LiH³⁺ at a bond length of 2.5: a short moment bootstrap, with its complete proof

An electron moves around two fixed nuclei on the z axis: A, of charge 3, at z = −1.25, and B, of charge 1, at z = 1.25. Its distances are a from A and b from B. E is the ground-state energy. In atomic units, without the constant Coulomb energy between A and B,
  H = −∇²/2 + V, with V = −3/a − 1/b.
A large variational calculation gives a computed E, which guides the searches but is not used in the proofs. The task is to bound E from both sides without a basis set, by a proof that can be checked by hand.

Use the prolate spheroidal coordinates λ = 2(a + b)/5 and μ = 2(a − b)/5, and let p = λ² − μ², so that λ ≥ 1, −1 ≤ μ ≤ 1 and V = 8μ/(5p) − 16λ/(5p). The lowest state is unique and has no nodes, so it is a function of λ and μ. With Δ = ∇²,
  |∇λ|² = 16(λ² − 1)/(25p), |∇μ|² = 16(1 − μ²)/(25p), ∇λ·∇μ = 0, Δλ = 32λ/(25p), Δμ = −32μ/(25p).

Let ψ be the lowest state, ⟨X⟩ the mean of X with weight |ψ|², and g = ∇ ln ψ. For any function f, ⟨f(H − E)⟩ = 0, which after integrating by parts reads
  ⟨f|g|²/2 + f(V − E) − Δf/4⟩ = 0.
For any vector field Y, integrating by parts gives
  ⟨Y·g + div Y/2⟩ = 0,
where div(h∇v) = ∇h·∇v + hΔv. Here Y and ∇f must stay bounded near the charges, have no jumps, and grow at most like a power, so that no boundary term is left. The bootstrap keeps a few of these identities, forgets that they come from a wave function, and allows any probability distribution of the configuration and of g that satisfies them. The bound is the lowest energy of any allowed distribution. An identity that this distribution already satisfies can't improve it alone. One that it violates may not either, if other distributions tie with it. To prove a bound, add the identities with multipliers, so that f and Y become sums. Completing the square in g gives
  ⟨f(V − E) − Δf/4 + div Y/2 − |Y|²/(2f)⟩ ≤ 0, provided that f ≥ 0.
So if the function in these brackets is nowhere negative with E₀ in place of E, then (E − E₀)⟨f⟩ ≥ 0, and E ≥ E₀. “Proved” means that this was verified rigorously for all configurations by Bernstein subdivision. Proved bounds are rounded outwards, the window comes from the printed bounds, and its percentage is rounded up. Limits are for ε → 0⁺, and a vanishing probability can still add to a mean that is large there. The distributions are rounded, so they meet even the kept identities only to within about 3% of their terms.

Each round scans a list of 18 simple identities for single additions, taking each f with its matching Y. It also looks for groups, by adding all the identities up to some degree and, if they gain, dropping the least useful in turn. It sets aside additions that gain too little, are numerically doubtful, or would bring more than 6 new identities or 10 in all. Of the rest it keeps the one with the largest estimate of ln(old gap/new gap)/(n + 1), even if another has a better bound. Here n is the number of identities added, and the gap is to the computed E. Any other additions shown are picked afterwards, and only if their bounds are worse and don't nearly tie. The tests on the distributions also come afterwards, and play no part in the choice.

Start with (1) and (2):
  (1) f = 1: ⟨|g|²⟩/2 + 8⟨μ/p⟩/5 − 16⟨λ/p⟩/5 − E = 0.
  (2) Y = ∇λ: ⟨∇λ·g⟩ + 16⟨λ/p⟩/25 = 0.
With f = 1 and Y = 7.5∇λ, E ≥ −18 is proved.
The allowed distribution with the lowest energy is about this one (computed), which no wave function has:
  probability 1 at λ = 1/ε + 1, μ = 0 (far away, in the midplane), with g = −7.5∇λ
  probability 15ε at λ = 1, μ = ε − 1 (at A), with g = −7.5∇λ

Round 1. Some of the candidate identities, tested on this distribution with E = −18:
  (3) Y = μ∇μ: ⟨μ∇μ·g⟩ + 8⟨1/p⟩/25 − 24⟨μ²/p⟩/25 = 0.
    Here the left side is 0 + 2.40 − 7.20 ≈ −4.80.
  (4) Y = ∇μ: ⟨∇μ·g⟩ − 16⟨μ/p⟩/25 = 0.
    Here the left side is 0 + 4.80 ≈ 4.80.
Adding identities to those kept so far would give (computed):
  (3): E ≥ −5.5
  (4): E ≥ −8.0
Keep (3). The optimum is near f = 1 and Y = 4.03∇λ − 3.87μ∇μ. To more digits, its bound is −5.47.
The search goes on, and adds identities in three more rounds. A short proof is then sought for each round in turn, from the last back, and this is the latest round that gives one. The best bound proved along the way, by Bernstein subdivision, is E ≥ −4.9153, with f = 1 − 0.476μ − 0.265μ² and Y = (3.78 − 1.8μ − μ²)∇λ + (3.21 − 2.4944μ − 1.16μ²)∇μ.

For a short proof, settle for E₀ = −5.5. Try larger and larger scales for the multipliers, rounding them to whole numbers one at a time and optimizing the rest again. The shortest proof found has f = 22 and Y = 89∇λ − 85μ∇μ. Then
  Δf = 0
  div Y = −16(85 − 178λ − 255μ²)/(25p)
  |Y|² = 126736(λ² − 1)/(25p) + 4624μ²(1 − μ²)/p
  U = f(V − E₀) − Δf/4 + div Y/2 = 0.04(3025p − 8(85 + 42λ − 110μ − 255μ²))/p
No term of f is negative, so it remains to show that 2fU ≥ |Y|². Multiply by D = 25(λ² − μ²), which is positive:
  2DU = −1360 − 672λ + 1760μ + 6050λ² − 1970μ²
  D|Y|² = −126736 + 126736λ² + 115600μ² − 115600μ⁴
  N = D(2fU − |Y|²) = 96816 − 14784λ + 38720μ + 6364λ² − 158940μ² + 115600μ⁴
N/(Df²) is lowest near λ = 1.3, μ = −0.88, so try simple squares, including some that are small there, along with factors that can't be negative in any configuration, and choose among them by linear programming:
  N = 1090(7 − 9μ²)² + 257(5 − 4λ)² + 5120(3 − 4μ²)²/3 + 2252(λ − 1)² + 19360(1 + μ)² + 9 + 10μ⁴/3
In the final forms, every term is a product of squares and of factors that are nonnegative in the allowed ranges, so N ≥ 0 everywhere, and E ≥ −5.5.

For an upper bound, try ψ = P exp(−S), with S = αλ and P a polynomial. With the parameters optimized (computed), a constant polynomial gives −2.512. Add up to three more terms, one at a time, for as long as each closes at least 5% of the gap to the computed E and leaves the working short.
For the first of them, 10 candidates are tried. The best, and a few of those that do clearly worse, would give:
  λμ: −3.476
  μ: −3.502
  λ²μ²: −2.861
  λ³: −2.512
Keep μ.
The other nine are tried for the next term, and are listed in the same way:
  μ²: −4.334
  λμ²: −4.307
  μ³: −3.645
Keep μ².
The other eight are tried for the next term, and are listed in the same way:
  μ³: −4.746
  λ²μ²: −4.334
  λ²: −4.334
  λ: −4.334
Keep μ³.

Take S = 11λ/3 and P = 1 − 4μ + 21μ² − 21μ³. By the variational principle E ≤ ⟨WP² + |∇P|²/2⟩/⟨P²⟩, where ⟨X⟩ is now the mean of X with weight exp(−2S). Here
  W = V + ΔS/2 − |∇S|²/2 = 8(121 − 24λ + 45μ − 121λ²)/(225p)
  P² = 1 − 8μ + 58μ² − 210μ³ + 609μ⁴ − 882μ⁵ + 441μ⁶
  |∇P|²/2 = 8(16 − 336μ + 2252μ² − 4956μ³ + 1701μ⁴ + 5292μ⁵ − 3969μ⁶)/(25p)
The volume element is proportional to λ² − μ², with μ from −1 to 1 and λ from 1 to ∞. Every integrand is then a polynomial times exp(−kλ), and the integrals Aₙ of λⁿ exp(−kλ) obey Aₙ = A₀ + nAₙ₋₁/k.
With the exact means, ⟨P²⟩ ≈ 123.67 and ⟨WP² + |∇P|²/2⟩ ≈ −586.47, which proves E ≤ −4.742.

Together, −5.5 ≤ E ≤ −4.742, a window of 0.758. The continuum starts at 0, so the state is bound, and the window is at most 16% of its binding energy.